Bazley's bounds for two electrons in a three-dimensional trap, with truncated Coulomb repulsion

Two electrons in ℝ³ have H = ½(p₁² + p₂² + r₁² + r₂²) + V in oscillator units, with V = 5/(2 + r) at distance r. E is the second level with relative angular momentum 3 (a triplet) and an unexcited centre of mass.

Bounds are rounded outwards (lower ones down, upper ones up). Gaps come from the printed numbers.

Write the state as f(r) times the free r³ exp(−r²/4). On f, H = 6 + K + V, and means ⟨…⟩ have the weight r⁸ exp(−r²/2). Here Krᵏ = k rᵏ − k(k + 7) rᵏ⁻², so Kr² = −18 + 2r² and Kr⁴ = −44r² + 4r⁴. ⟨Krᵏ⟩ = 0 and ⟨r⟩ = μ = (128/35)√(2/π) ≈ 2.917978 give ⟨r²⟩ = 9, ⟨r³⟩ = 10μ, ⟨r⁴⟩ = 99, ⟨r⁵⟩ = 120μ, ⟨r⁶⟩ = 1287, ⟨r⁷⟩ = 1680μ, ⟨r⁸⟩ = 19305 and ⟨r⁹⟩ = 26880μ.

K has eigenfunctions f₀ = 1, f₁ = 1 − (1/9)r² and f₂ = 1 − (2/9)r² + (1/99)r⁴, at 0, 2 and 4, and ⟨f₁²⟩ = ⟨1 − (2/9)r² + (1/81)r⁴⟩ = 1 − 2 + 11/9 = 2/9 and ⟨f₂²⟩ = ⟨1 − (4/9)r² + (62/891)r⁴ − (4/891)r⁶ + (1/9801)r⁸⟩ = 1 − 4 + 62/9 − 52/9 + 65/33 = 8/99. If P projects on the first n, Schwarz's inequality gives Bazley's V ≥ P(PV⁻¹P)⁻¹P. K plus this smaller operator is an n × n matrix with all other levels untouched, so its levels are lower bounds. V⁻¹ = (2 + r)/5 needs
⟨f₀|2 + r|f₀⟩ = ⟨2 + r⟩ = 2 + μ
⟨f₀|2 + r|f₁⟩ = ⟨2 + r − (2/9)r² − (1/9)r³⟩ = 2 + μ − 2 − (10/9)μ = −(1/9)μ
⟨f₁|2 + r|f₁⟩ = ⟨2 + r − (4/9)r² − (2/9)r³ + (2/81)r⁴ + (1/81)r⁵⟩ = 4/9 + (7/27)μ
⟨f₀|2 + r|f₂⟩ = ⟨2 + r − (4/9)r² − (2/9)r³ + (2/99)r⁴ + (1/99)r⁵⟩ = −(1/99)μ
⟨f₁|2 + r|f₂⟩ = ⟨2 + r − (2/3)r² − (1/3)r³ + (62/891)r⁴ + (31/891)r⁵ − (2/891)r⁶ − (1/891)r⁷⟩ = −(13/297)μ
⟨f₂|2 + r|f₂⟩ = ⟨2 + r − (8/9)r² − (4/9)r³ + (124/891)r⁴ + (62/891)r⁵ − (8/891)r⁶ − (4/891)r⁷ + (2/9801)r⁸ + (1/9801)r⁹⟩ = 16/99 + (347/3267)μ.
Normalized, V⁻¹ ≈ [[0.9836, −0.1376, −0.02074], [−0.1376, 1.081, −0.1906], [−0.02074, −0.1906, 1.167]], which is inverted before rounding.
For n = 2, inverting and adding K gives [[1.035, 0.132], [0.132, 2.942]], with second eigenvalue 1.9885 + √(0.9535² + 0.132²) ≈ 2.951 < 4, so E − 6 ≥ 2.951.
For n = 3, inverting and adding K gives [[1.0370, 0.1392, 0.0412], [0.1392, 2.9713, 0.1611], [0.0412, 0.1611, 4.8839]], with second eigenvalue 2.967 < 6, so E − 6 ≥ 2.967.

Rayleigh–Ritz in the same functions gives upper bounds. Here are the bounds on E − 6, with gaps relative to V's shift of this level, about 0.970.
n | lower | upper | gap
2 | 2.951 | 2.987 | 3.7%
3 | 2.9673 | 2.9705 | 0.33%
4 | 2.96907 | 2.96980 | 0.075%
8 | 2.969656 | 2.969681 | 0.0026%
16 | 2.96967783 | 2.96967853 | 7.2×10⁻⁵%
32 | 2.969678484 | 2.969678503 | 2.0×10⁻⁶%
Inner projections and Rayleigh–Ritz on 8 powers of r, odd ones included (30 ms), give 2.9696784980 ≤ E − 6 ≤ 2.9696785023. Altogether 8.9696784980 ≤ E ≤ 8.9696785023.